The order of the low levels of C₃¹⁶⁺ (isosceles triangle with apex angle 90°, R = 0.5 bohr)

Two electrons move in the continuum around fixed nuclei: C(1) and C(3) are each a distance R from C(2), at an angle of 90°, where R = 0.5. In atomic units Ĥ = h₁ + h₂ + 1/r₁₂, with h = −∇²/2 − 6/r_C(1) − 6/r_C(2) − 6/r_C(3). Energies omit the nuclear repulsion, 2·36/0.5 + 36/0.7071 ≈ 194.912. The point group is C2v, with C(1) at (0, 0.35, −0.12), C(2) at (0, 0, 0.24) and C(3) at (0, −0.35, −0.12). Levels are numbered 1¹A₁, 2¹A₁, … in each sector. How much of their order can be proved?

Bounds are rounded outwards (lower ones down, upper ones up). Gaps come from the printed numbers.

The states of h below −13.9 are counted by the eigenvalues above 1 of its Birman–Schwinger kernel. Expanding that in 1518 Sturmians, with a bound on the rest, shows that eigenvalue number 13 is at most 0.943, so there are only 12: 6×a₁ + 3×b₂ + 2×b₁ + a₂. Gaussian orbitals |i⟩ approximate those, and 2×b₁ + 5×a₁ + 3×b₂ + a₂ more allow for correlation. Bounds on their residuals prove h ≥ Σ eᵢ|i⟩⟨i| − 13.9(1 − P), where P projects on all 23. These are the main ones used below, with their radius about the centre of charge, their mean inverse distance from each kind of centre (which shows where they sit) and their e:

orbital | √⟨r²⟩ | ⟨1/r_C(1)⟩ | ⟨1/r_C(2)⟩ | e
1a₁ | 0.338 | 2.80 | 4.62 | −44.843
1b₂ | 0.439 | 4.00 | 2.09 | −36.914
2a₁ | 0.424 | 3.05 | 4.19 | −33.975
1b₁ | 0.526 | 1.89 | 2.22 | −23.648
3a₁ | 0.59 | 2.14 | 1.99 | −21.115
2b₂ | 0.63 | 1.89 | 2.14 | −18.744
4a₁ | 0.73 | 1.68 | 1.63 | −18.537

Without repulsion a configuration has its bare energy, the sum of its e. A state with an electron outside P is only known to lie above −44.843 − 13.9 = −58.743, a ceiling on every bound from these orbitals. Bazley's projection restores part of the repulsion: by Cauchy–Schwarz, 1/r₁₂ is at least the operator that is (Q r₁₂ Q)⁻¹ on a set Q of configurations and 0 elsewhere, so that replacement lowers every level. Here Q holds all 529 products, and the true Ĥ in the same space gives upper bounds (20 s). Each gap is relative to the level's distance below the one-electron ion at −44.838.

level | leading configuration (uncertified) | its bare energy | lower | upper | gap
1¹A₁ | (1a₁)² 99% | −44.843 − 44.843 = −89.686 | −86.863 | −86.681 | 0.43%
1³B₂ | 1a₁ 1b₂ over 99% | −44.843 − 36.914 = −81.757 | −79.968 | −79.937 | 0.088%
1¹B₂ | 1a₁ 1b₂ 99% | −44.843 − 36.914 = −81.757 | −79.011 | −78.816 | 0.57%
1³A₁ | 1a₁ 2a₁ over 99% | −44.843 − 33.975 = −78.818 | −76.877 | −76.833 | 0.14%
2¹A₁ | 1a₁ 2a₁ 96% | −44.843 − 33.975 = −78.818 | −75.839 | −75.543 | 0.96%
3¹A₁ | (1b₂)² 95% | −36.914 − 36.914 = −73.828 | −71.261 | −70.996 | 1.0%
2³B₂ | 1b₂ 2a₁ over 99% | −36.914 − 33.975 = −70.889 | −69.209 | −69.173 | 0.15%
2¹B₂ | 1b₂ 2a₁ 98% | −36.914 − 33.975 = −70.889 | −68.145 | −67.846 | 1.3%
1³B₁ | 1a₁ 1b₁ over 99% | −44.843 − 23.648 = −68.491 | −66.671 | −66.622 | 0.22%
1¹B₁ | 1a₁ 1b₁ over 99% | −44.843 − 23.648 = −68.491 | −66.346 | −66.205 | 0.66%
4¹A₁ | (2a₁)² 97% | −33.975 − 33.975 = −67.950 | −65.552 | −65.305 | 1.2%
2³A₁ | 1a₁ 3a₁ over 99% | −44.843 − 21.115 = −65.958 | −64.221 | −64.166 | 0.28%
5¹A₁ | 1a₁ 3a₁ 99% | −44.843 − 21.115 = −65.958 | −63.947 | −63.784 | 0.86%
3³A₁ | 1a₁ 4a₁ over 99% | −44.843 − 18.537 = −63.380 | −61.927 | −61.893 | 0.20%
3³B₂ | 1a₁ 2b₂ over 99% | −44.843 − 18.744 = −63.587 | −61.893 | −61.812 | 0.48%

The same calculation puts every other level at −61.801 or above, so exactly 8·1 + 7·3 = 29 states lie lower, counting each level's spin and spatial degeneracy. The proved order is 1¹A₁ < 1³B₂ < 1¹B₂ < 1³A₁ < 2¹A₁ < 3¹A₁ < 2³B₂ < 2¹B₂ < 1³B₁ < 1¹B₁ < 4¹A₁ < 2³A₁ < 5¹A₁ < {3³A₁, 3³B₂}, with overlapping enclosures in braces.

Separate Temple–Lehmann bounds with correlated Gaussians narrow 1¹A₁ to [−86.688518, −86.688326], 1³B₂ to [−79.938283, −79.938129], 1¹B₂ to [−78.824641, −78.824414], 2¹A₁ to [−75.55724, −75.55649] and 3¹A₁ to [−71.0100, −71.0085].

Where one configuration makes up at least half of both a triplet and a singlet of the same symmetry, the best of these enclosures test Hund's rule. The means are those of the pure configuration in each spin:

configuration | levels | ⟨r₁₂⟩ | ⟨1/r₁₂⟩ | singlet − triplet | lower level
1a₁ 1b₂ | 1³B₂, 1¹B₂ | 0.614, 0.431 | 1.83, 3.07 | [1.113488, 1.113869] | triplet
1a₁ 2a₁ | 1³A₁, 2¹A₁ | 0.565, 0.419 | 1.99, 3.48 | [1.27576, 1.32051] | triplet
1b₂ 2a₁ | 2³B₂, 2¹B₂ | 0.660, 0.465 | 1.71, 3.08 | [1.028, 1.363] | triplet
1a₁ 1b₁ | 1³B₁, 1¹B₁ | 0.614, 0.543 | 1.89, 2.35 | [0.276, 0.466] | triplet
1a₁ 3a₁ | 2³A₁, 5¹A₁ | 0.644, 0.612 | 1.81, 2.22 | [0.219, 0.437] | triplet